Ising network of six spins with a mode that stretches three bonds

With Pauli matrices X, Y, Z, and no cut-off on the quanta, whose energy is the unit,
H = h + a†a + gV(a + a†), g = 0.5,
h = X₁ + X₂ + X₃ + X₄ + X₅ + X₆ + 0.5(Z₁Z₂ + Z₁Z₃ + Z₁Z₆ + Z₂Z₃ + Z₂Z₄ + Z₂Z₅ + Z₂Z₆ + Z₃Z₄ + Z₃Z₅ + Z₃Z₆ + Z₄Z₅ + Z₄Z₆ + Z₅Z₆),
V = Z₁Z₂ + Z₃Z₆ + Z₄Z₅.
Enclose the lowest energy E.

Bounds are rounded outwards (lower ones down, upper ones up). Gaps come from the printed numbers.

h has the lowest level −6.4977. With |A|² = A†A, dropping |a + gV|² leaves h − 0.25V² ≥ −7.429, where
V² = 3 + 2(Z₁Z₂Z₃Z₆ + Z₁Z₂Z₄Z₅ + Z₃Z₄Z₅Z₆).
The bound ignores the commutators
C = [h, V] = −2i(Y₁Z₂ + Z₁Y₂ + Y₃Z₆ + Z₃Y₆ + Y₄Z₅ + Z₄Y₅),
D = [V, C] = −4(X₁ + X₂ + X₃ + X₄ + X₅ + X₆),
C†C = 24 + 8(X₁X₂ + X₃X₆ + X₄X₅) + 8(Y₁Z₂Y₃Z₆ + Y₁Z₂Z₃Y₆ + Z₁Y₂Y₃Z₆ + Z₁Y₂Z₃Y₆ + Y₁Z₂Y₄Z₅ + Y₁Z₂Z₄Y₅ + Z₁Y₂Y₄Z₅ + Z₁Y₂Z₄Y₅ + Y₃Y₄Z₅Z₆ + Y₃Z₄Y₅Z₆ + Z₃Y₄Z₅Y₆ + Z₃Z₄Y₅Y₆).

Eigenstates have ⟨[H, Va]⟩ = ⟨(C − V)a − gV²⟩ = 0. Adding cg times this and its adjoint turns the square into |a + g(1 − c)V − gcC|², and leaves h − g²[(1 + c²)V² − c(1 − c)D + c²C†C]. Its lowest level, a lower bound on E for any c, is at least −7.195 at c = 0.05, −7.035 at 0.1, −6.954 at 0.15, −6.958 at 0.2 and −7.069 at 0.25 (near the best of eleven values tried, 20 ms in all). For c = 0.15 the operator is
h − 0.255625V² + 0.031875D − 0.005625C†C = −0.901875 + 0.8725(X₁ + X₂ + X₃ + X₄ + X₅ + X₆) − 0.045(X₁X₂ + X₃X₆ + X₄X₅) + 0.5(Z₁Z₂ + Z₁Z₃ + Z₁Z₆ + Z₂Z₃ + Z₂Z₄ + Z₂Z₅ + Z₂Z₆ + Z₃Z₄ + Z₃Z₅ + Z₃Z₆ + Z₄Z₅ + Z₄Z₆ + Z₅Z₆) − 0.045(Y₁Z₂Y₃Z₆ + Y₁Z₂Z₃Y₆ + Z₁Y₂Y₃Z₆ + Z₁Y₂Z₃Y₆ + Y₁Z₂Y₄Z₅ + Y₁Z₂Z₄Y₅ + Z₁Y₂Y₄Z₅ + Z₁Y₂Z₄Y₅ + Y₃Y₄Z₅Z₆ + Y₃Z₄Y₅Z₆ + Z₃Y₄Z₅Y₆ + Z₃Z₄Y₅Y₆) − 0.51125(Z₁Z₂Z₃Z₆ + Z₁Z₂Z₄Z₅ + Z₃Z₄Z₅Z₆).

The adiabatic bound works with the coordinate q = (a + a†)/2 instead. The zero-point energy of an oscillator of frequency κ gives a†a ≥ (1 − κ²)q² − (1 − κ)/2, and what is left can be minimized at each q. The lowest level of h + qV is concave in q, so it lies above its chords, and its slope is at most 3 in size. At q = −1.75, −1.5, …, 1.75 it is at least −8.421, −7.908, −7.452, −7.067, −6.767, −6.566, −6.475, −6.498, −6.632, −6.867, −7.189, −7.582, −8.032, −8.53, −9.065. With κ = 0.3 the worst piece is −6.01 − 1.572q + 0.91q² − 0.35, at q ≈ 0.864, so E ≥ −7.039. A finer and wider grid gives −7.031 at κ = 0.3, and a coherent state at q = 0.6875 gives E ≤ −6.628.

Ritz gives −6.694 with 1 quantum, −6.757 with 2, −6.7926 with 4 and −6.7964653 with 8. From below, E ≥ x if every 64×64 pivot Fₙ = h + n − x − (n + 1)g²VFₙ₊₁⁻¹V is positive, where a completed square shows Fₙ ≥ n/2 for large n. With that and Ritz at 22 quanta, E is in [−6.7964730, −6.7964729] (0.1 s). Relative to the shift from h's level (≈ 0.299) the gaps are 212% (square), 53% (commutator) and 78% (adiabatic).

uncertified means | h | V² | D | C†C
lowest level at c = 0 | −6.36 | 4.30 | 21.81 | 33.28
at c = 0.15 | −6.34 | 4.32 | 21.51 | 34.99
Ritz state, with ⟨a†a⟩ ≈ 0.35 | −6.17 | 4.16 | 20.94 | 44.93

As g varies, with the lower bounds on the left:
g | square | commutator (c) | adiabatic (κ) | E | coherent state
0.125 | −6.549 | −6.520 (0.15) | −6.553 (0.93) | [−6.511, −6.510] | −6.499
0.25 | −6.706 | −6.590 (0.15) | −6.643 (0.8) | [−6.551, −6.550] | −6.505
0.375 | −6.988 | −6.722 (0.15) | −6.783 (0.6) | [−6.633, −6.632] | −6.525
0.5 | −7.429 | −6.954 (0.15) | −7.031 (0.3) | [−6.797, −6.796] | −6.628
0.75 | −9.023 | −8.333 (0.1) | −8.593 (0.05) | [−8.170, −8.169] | −8.106
1 | −12.000 | −11.559 (0.05) | −11.919 (0.05) | [−11.446, −11.445] | −11.422